Bound states of a waveguide junction with four leads

· ← A · ↑ ·
· · B C D →
· E F G · ·
← H · I J K
· · · · L ·

The lettered columns are 3, 4, 4, 3 and 5 wide, and the rows, from the top, 5, 4, 5, 5 and 4 high. Each arrow continues its row or column to infinity. With hard walls, bound the eigenvalues λₙ of −∇² below the continuum.

Bounds are rounded outwards (lower ones down, upper ones up). Gaps and binding energies come from the printed numbers.

The leads are 3, 4 and 5 wide, so the continuum's edge is π²/25 = 0.3947842. Hersch's method gives each shared border its own number p, and adds p∫ψ² over that border to the energy on one side and −p∫ψ² on the other, which changes nothing in total. Each piece then separates into intervals with these Robin coefficients at their ends (∞ at walls), and λ₁ is at least the lowest piece's level. The table gives each interval's two coefficients and its ground state, with rounded constants and coordinates measured within the piece, and adds up the exact levels, each rounded down.

piece | x ends: ground state | y ends: ground state | level ≥
A | (0.44, ∞): sin(0.559(4−x)) | (−0.36, ∞): sinh(0.336(5−y)) | 0.312 − 0.113 = 0.199
B | (∞, 0.11): sin(0.452x) | (−0.16, 0.36): sinh(0.0775(4−y) + 0.22) | 0.204 − 0.007 = 0.197
C | (−0.11, 0.46): sin(0.158(4−x) + 0.33) | (0.05, ∞): sin(0.422(4−y)) | 0.024 + 0.178 = 0.202
D | (−0.46, 0.65): sinh(0.449(3−x) + 0.85) | (∞, 0.95): sin(0.638y) | −0.202 + 0.406 = 0.204
E | (∞, −0.36): sinh(0.165x) | (0.55, ∞): sin(0.484(5−y)) | −0.028 + 0.234 = 0.206
F | (0.36, −0.04): sin(0.213x + 0.53) | (∞, 0.16): sin(0.392y) | 0.045 + 0.153 = 0.198
G | (0.04, ∞): sin(0.417(4−x)) | (0.31, −0.05): sin(0.159y + 0.47) | 0.173 + 0.025 = 0.198
H | (0.44, ∞): sin(0.709(3−x)) | (∞, −0.55): sinh(0.545y) | 0.502 − 0.298 = 0.204
I | (∞, 0.3): sin(0.523x) | (∞, −0.31): sinh(0.272y) | 0.273 − 0.074 = 0.199
J | (−0.3, 0.45): sinh(0.273(3−x) + 0.70) | (0.94, ∞): sin(0.526(5−y)) | −0.075 + 0.276 = 0.201
K | (−0.45, ∞): sinh(0.439(5−x)) | (∞, ∞): sin(πy/5) | −0.193 + 0.394 = 0.201
L | (∞, ∞): sin(πx/3) | (∞, −0.94): sinh(0.939y) | 1.096 − 0.882 = 0.214

The leads at A and H, with p = −0.44, have π²/25 − 0.44² ≥ 0.201, the lead at D, with p = −0.65, has π²/16 − 0.65² ≥ 0.194 and the lead at D, with p = −0.95, has π²/9 − 0.95² ≥ 0.194. So λ₁ ≥ 0.194.

Cutting off a lead 1.5 widths down with a Robin wall of coefficient κ leaves a tail that costs at least its threshold minus κ². So λₙ is at least the smaller of that and the cut region's n-th level, which finite elements bound by Lehmann–Goerisch. The same functions, with tails that decay at the rate κ, give upper bounds. Binding is the edge minus the upper bound.

n | widest lead's κ | lower | upper | binding/edge | gap/binding
1 | 0.4089 | 0.227464 | 0.227468 | 42.4% | 0.0024%
2 | 0.04026 | 0.393141 | 0.393157 | 0.41% | 0.98%

Neumann cuts at the arrows' tails (Robin ones in narrower leads) leave level 3 at or above 0.4106, so exactly two levels lie below the edge. The maps give the trial probabilities in percent (uncertified), with the sign of ψ, or ± where both signs matter.

n = 1, with under 1% in the leads:
 ·  1  ·  ·  ·
 · 19 18 <1  ·
 2 33 26  ·  ·
<1  ·  1 <1 <1
 ·  ·  · <1  ·

n = 2, with 10% in the leads:
  ·  −2   ·   ·   ·
  ·  −2  −1  <1   ·
 <1  <1  +4   ·   ·
 <1   · +26 +39 +15
  ·   ·   ·  +1   ·